The scattering length of the potential r e^(−r) + 12r e^(−3r) in the s wave, bounded by its Born series

In the continuum in three dimensions, H = −∇² + g v(r) (ħ = 1, mass ½), with v(r) = r e^(−r) + 12r e^(−3r). At zero energy and ℓ = 0 the radial function R approaches 1 − a/r. How tightly do N Born terms confine a at g = −0.46 and g = 3, and what changes with v multiplied by e^(−r)?

Bounds are rounded outwards (lower ones down, upper ones up), as is the limit on the eigenvalues x, but coefficients in formulas go to the nearest. Percentages, except shares of μ, come from the printed numbers.

Expand r R = Σ(−g)ⁿfₙ from the free solution f₀ = r. Later orders are bounded and solve −fₙ₊₁″ = v fₙ with fₙ₊₁(0) = 0. Then a = m₀g − m₁g² + m₂g³ − …, with mₙ = fₙ₊₁(∞).

v f₀ = r²e^(−r) + 12r²e^(−3r)
f₁ = 62/9 − (6 + 4r + r²)e^(−r) − (8/9 + 16r/9 + 4r²/3)e^(−3r)
m₀ = 62/9 ≈ 6.888889
v f₁ = 62r e^(−r)/9 − (6r + 4r² + r³)e^(−2r) + 248r e^(−3r)/3 − (656r/9 + 448r²/9 + 40r³/3)e^(−4r) − (32r/3 + 64r²/3 + 16r³)e^(−6r)
f₂ = 15743/1296 − (124/9 + 62r/9)e^(−r) + (15/4 + 37r/8 + 7r²/4 + r³/4)e^(−2r) − (496/81 + 248r/27)e^(−3r) + (541/144 + 413r/48 + 157r²/36 + 5r³/6)e^(−4r) + (20/81 + 74r/81 + 28r²/27 + 4r³/9)e^(−6r)
m₁ = 15743/1296 ≈ 12.14738
m₂ ≈ 23.45315, m₃ ≈ 45.94098, m₄ ≈ 90.24021, m₅ ≈ 177.3546, m₆ ≈ 348.6060

These are moments of a positive measure μ on the eigenvalues x of the Birman–Schwinger kernel K = √v (−∇²)⁻¹ √v, and a = ∫ g dμ/(1 + gx). Here Tr K = 26/9 ≈ 2.8889 and Tr K² = 293/72 ≈ 4.0694, which exceeds each x², so 0 < x < 1/0.49. For g > −0.49, Jensen's inequality for dμ shows that (62g/9)/(1 + 15743g/8928) is below a for repulsion and above it for attraction. For x dμ it gives a ≤ 62g/9 − (15743g²/1296)/(1 + 1.93072g). For (1 − 0.49x)dμ, whose mean is (m₁ − 0.49m₂)/(m₀ − 0.49m₁) ≈ 0.699636, it gives a ≥ 1.42530g/(1 + 0.699636g) + 5.46359g/(1 + 100g/49). With m₀m₂ − m₁² ≈ 14.007, m₀m₃ − m₁m₂ ≈ 31.588 and m₁m₃ − m₂² ≈ 8.0120, the two-point Gauss rule sharpens the first formula to (62g/9 + 3.38771g²)/(1 + 2.25509g + 0.571981g²). Decimals are shown rounded, while these formulas, the Born sums and the bounds use unrounded ones. The tables use such rules for N moments, fixing nodes at the ends of the range as needed (Radau, Lobatto), and gaps are relative to a as found by direct integration.

At g = −0.46 the sector has no bound state, since 0.46 < 0.49:
N | Born sum | lower | upper | gap
1 | −3.169 | −51.8 | −3.1 | 165%
2 | −5.739 | −45.2 | −16.7 | 97%
3 | −8.022 | −42.1 | −26.1 | 54%
4 | −10.08 | −38.9 | −29.29 | 33%
5 | −11.94 | −31.5 | −29.466 | 6.9%
6 | −13.62 | −29.62 | −29.47620 | 0.49%
7 | −15.14 | −29.4797 | −29.4764180 | 0.011%
Direct integration (uncertified) gives −29.4764244, so the four-term sum misses by 66% and the Gauss rule by 0.63%.

At g = 3 the series diverges, its radius being below m₀/m₁ ≈ 0.5671:
N | Born sum | lower | upper | gap
1 | 20.67 | 2.90 | 20.7 | 443%
2 | −88.66 | 3.28 | 5.32 | 51%
3 | 544.6 | 3.68 | 4.58 | 22%
4 | −3177 | 3.961 | 4.37 | 10%
5 | 18750 | 3.973 | 4.031 | 1.4%
6 | −110500 | 4.0146 | 4.028 | 0.33%
7 | 651900 | 4.0148 | 4.01613 | 0.033%
Direct integration (uncertified) gives 4.01593, so the upper bound has 87% of the slack at N = 4.

With v multiplied by e^(−r):
v f₀ = r²e^(−2r) + 12r²e^(−4r)
f₁ = 21/32 − (3/8 + r/2 + r²/4)e^(−2r) − (9/32 + 3r/4 + 3r²/4)e^(−4r)
m₀ = 21/32 = 0.65625
v f₁ = 21r e^(−2r)/32 + (15r/2 − r²/2 − r³/4)e^(−4r) − (153r/32 + 27r²/4 + 15r³/4)e^(−6r) − (27r/8 + 9r² + 9r³)e^(−8r)
f₂ = 28843/110592 − (21/128 + 21r/128)e^(−2r) − (111/512 + 215r/512 − 7r²/128 − r³/64)e^(−4r) + (301/3456 + 119r/384 + 7r²/24 + 5r³/48)e^(−6r) + (135/4096 + 333r/2048 + 63r²/256 + 9r³/64)e^(−8r)
m₁ = 28843/110592 ≈ 0.2608055
m₂ ≈ 0.1139491, m₃ ≈ 0.05042522
Now Tr K = 5/8 = 0.625, so 0 < x < 1/1.6. For g > −1.6, 0.503628g/(1 + 0.328450g) + 0.152622g/(1 + 5g/8) ≤ a ≤ 21g/32 − (28843g²/110592)/(1 + 0.436912g). At g = −0.46 that is −0.37144 ≤ a ≤ −0.370942, around the integrated −0.37098917, a gap of 0.13% instead of 54%. The Gauss rule (21g/32 + 0.0666586g²)/(1 + 0.498993g + 0.0246719g²) gives a ≤ −0.37098882. Numerically, the largest x is 1/2.254 instead of 1/0.5087, and its share of μ 88% again.